Anharmonic zero-point energy of singlet ClGeI

In dimensionless normal coordinates q ∈ ℝ³, without rotational and Coriolis terms, model singlet ClGeI by H = Σωᵢ(pᵢ² + qᵢ²)/2 + V₃ + V₄ + 0.003Σqᵢ⁶, with pᵢ = −i∂ᵢ. In cm⁻¹, ω₁ = 378 (Ge–Cl stretch), ω₂ = 225 (Ge–I stretch) and ω₃ = 110 (bend), and

V₃ = −17q₁³ + 4.5q₁²q₂ − 7.8q₁q₂q₃ + 4.9q₁q₃² − 7.7q₂³ − 3.5q₂²q₃ − 2.3q₃³,
V₄ = q₁⁴ − 0.35q₁²q₂² − 1.3q₁²q₃² + 0.36q₂⁴ + 0.033q₂²q₃² + 0.14q₃⁴.

These are the leading terms, rounded, of a fit to B3LYP/def2-TZVPP gradients, and the sextic wall is added by hand. Bound the lowest eigenvalue E. All claims are about this model, not about experiment.

Bounds, including any figure marked "at least", are rounded outwards (lower ones down, upper ones up), and the threshold for t is rounded up. Widths and percentages come from the printed numbers.

The wall is needed. Without it, the potential along q = t(1, 0, 1) is 244t² − 14.4t³ − 0.16t⁴, negative beyond t = 14.6, so a wave packet moved out there has arbitrarily low energy.

The harmonic ground state has energy 356.5, plus ¾(1 + 0.36 + 0.14) + ¼(−0.35 − 1.3 + 0.033) = 0.72075 from V₄ and 0.016875 from the wall. So E ≤ 357.237625. At second order, V₃'s mean slopes lower this by 23.05²/756 + 9.3²/450 + 5.2²/220 = 1.018, and its three-quantum states by 0.300 (0.191 from q₁³). The result, 355.920, is no bound.

For polynomials Wᵢ(q), ‖(∂ᵢ + Wᵢ)ψ‖² ≥ 0 says that pᵢ² ≥ ∂ᵢWᵢ − Wᵢ². So E ≥ L if the potential plus Σωᵢ(∂ᵢWᵢ − Wᵢ²)/2 − L is a sum of squares. A semidefinite program finds W and a Gram matrix of size 20, which are then made exact and checked. The slack is the distance from L to the best upper bound, 355.9290, relative to the 1.31 by which the harmonic state lies above that.

terms in Wᵢ | coefficients | L | slack | time
linear | 12 | 270.4 | 6530% | 100 ms
linear, and qᵢ², qᵢ³ | 18 | 346.7 | 705% | 100 ms
any quadratic (without qᵢ³) | 30 | 349.6 | 483% | 100 ms
cubic in qᵢ and one other mode | 48 | 352.7 | 246% | 200 ms
any cubic | 60 | 355.882 | 3.6% | 200 ms

Ritz's method gives E ≤ 356.226 with up to 2 quanta (10 states), 355.9295 with up to 4 quanta (35 states), 355.9291 with up to 6 quanta (84 states) and 355.9290 with up to 14 quanta (680 states).

The last certificate's largest terms are

W₁ ≈ 0.9996q₁ − 0.0448q₁² − 0.0425 − 0.0106q₂q₃ + 0.0079q₃²
W₂ ≈ 0.9997q₂ − 0.0342q₂² − 0.0279 − 0.0119q₂q₃ − 0.0115q₁q₃
W₃ ≈ 1.0001q₃ − 0.0344 − 0.0208q₃² + 0.017q₁q₃ − 0.011q₁q₂

To first order, −17q₁³ calls for 3·(−17)/1134 = −0.045 as the coefficient of q₁² in W₁; the optimum has −0.045. The dual program is a relaxation: it minimizes the energy over moments of q that obey just these inequalities. The next table gives the fall in L when one Wᵢ alone is kept linear, and uncertified moments for linear W / cubic W / the best Ritz state.

mode | loss | ⟨q⟩ | ⟨q²⟩ | ⟨q⁴⟩
1 (378) | 35 | 0.026 / 0.061 / 0.061 | 0.685 / 0.507 / 0.507 | 59.12 / 0.67 / 0.78
2 (225) | 16 | 0.021 / 0.041 / 0.041 | 0.638 / 0.503 / 0.503 | 30.37 / 0.74 / 0.76
3 (110) | 3.5 | 0.022 / 0.048 / 0.048 | 0.719 / 0.504 / 0.504 | 46.98 / 0.76 / 0.76

Of the first row's slack, the second row (one-mode terms) removes 89%, and the fourth (those and pairs of modes) 96%. For this model of singlet ClGeI, 355.882 ≤ E ≤ 355.9290, a width of 0.013% of E. The harmonic value 356.5 is too high by at least 0.57, and the second-order one is not excluded. With the wall raised from 0.003, the same methods give [355.924, 355.965] (width 0.041) at 0.009 and [356.005, 356.088] (width 0.083) at 0.03.

Gaps and ratios use the printed bounds unless stated. Intermediate decimals and uncertified values are each rounded from full precision, but the second-order result uses the printed terms. The final lower bound is the row 'any cubic', and needs its whole certificate, not just the terms printed.